Two electrons in a triple well, in one dimension

Two electrons (ħ = m = 1) move in the continuum on the whole line, in the potential v(x) = −4/cosh²(x + 2) − 4/cosh²(x) − 4.5/cosh²(x − 2). They have the softened Coulomb repulsion w(r) = 1/√(r² + 0.0625). E is the lowest singlet, and E′ the lowest triplet.

Bounds, including those on v and orbital energies, are rounded outwards (lower ones down, upper ones up). Gaps come from the printed numbers.

Cutting the line at ±6 with Neumann conditions can only lower E, and v ≥ −0.007 outside. With one or two electrons out there, their repulsion dropped and the rest bounded as below, the energy is at least −3.983 − 0.007 = −3.990 or −2 × 0.007 = −0.014. So a lower bound for |x| < 6 holds on the whole line, up to −3.990.

Inside the cuts, orbitals 1 to 4 have energies of at least −3.983, −3.575, −3.086, −2.000. Dropping w gives E ≥ −2 × 3.983 = −7.966.

A preliminary trial state gives E ≤ −7.13. Bazley's inequality w ≥ P[P(w + c)⁻¹P]⁻¹P − c holds for any projection P and shift c > 0. If P keeps the orbital products with energy under the cutoff −7.13 + c, all others stay at or above −7.13, and a finite matrix gives the bound. For the orbitals (1,1) alone, ⟨w⟩ ≈ 1.348 would become 1/1.157 − 0.05 ≈ 0.814 at c = 0.05. The cutoff −7.08 keeps (1,1), (1,2) and (2,2), where 1/(w + 0.05) ≈ [[1.157, −0.143, −0.522], [−0.143, 1.043, 0.119], [−0.522, 0.119, 1.701]]. From unrounded entries and orbital energies, H becomes [[−6.9994, 0.1041, 0.3043], [0.1041, −6.6287, −0.0363], [0.3043, −0.0363, −6.5145]], which gives −7.169. The best trial state's main configurations in the first eight orbitals have these uncertified weights.
orbitals | energy | in that matrix's lowest state | in the best trial state
(1,1) | −2 × 3.983 = −7.966 | 0.7818 | 0.6151
(2,2) | −2 × 3.575 = −7.150 | 0.1786 | 0.1996
(1,3) | −3.983 − 3.086 = −7.069 | left out | 0.1292
(1,2) | −3.983 − 3.575 = −7.558 | 0.0396 | 0.0499
(1,4) | −3.983 − 2.000 = −5.983 | left out | 0.0023
(3,3) | −2 × 3.086 = −6.172 | left out | 0.0015
(2,3) | −3.575 − 3.086 = −6.661 | left out | 0.0011
all others | – | under 0.0005 | 0.0013

Rayleigh–Ritz with walls at ±6 gives upper bounds, and gaps are relative to w's effect, 0.827.
c | cutoff | Neumann states | lower | upper | gap | time
0.05 | −7.08 | 3 | −7.17 | −6.91 | 31% | 20 ms
2 | −5.13 | 9 | −7.1420 | −7.1348 | 0.87% | 20 ms
5 | −2.13 | 31 | −7.1396 | −7.1376 | 0.24% | 30 ms
10 | 2.87 | 93 | −7.13891 | −7.13830 | 0.074% | 40 ms
30 | 22.87 | 333 | −7.138682 | −7.138627 | 0.0067% | 0.11 s
So −7.138682 ≤ E ≤ −7.138627. Removing one electron leaves one electron in [−3.98206, −3.98205], costing 3.156567 to 3.156632.

The same method encloses the other state.
state | bound without w (inside the cuts) | main orbitals and weight | lower | upper | minus E
lowest triplet | −7.558 | (1,2), 94% | −7.091965 | −7.091952 | [0.046662, 0.046730]

Other repulsions give:
w | E | E′ − E
0.1/√(r² + 0.0625) | [−7.83611, −7.83609] | [0.33106, 0.33109]
0.25/√(r² + 0.0625) | [−7.66888, −7.66884] | [0.23832, 0.23838]
0.5/√(r² + 0.0625) | [−7.44758, −7.44751] | [0.13574, 0.13583]
1.5/√(r² + 0.0625) | [−6.90923, −6.90919] | [0.01810, 0.01816]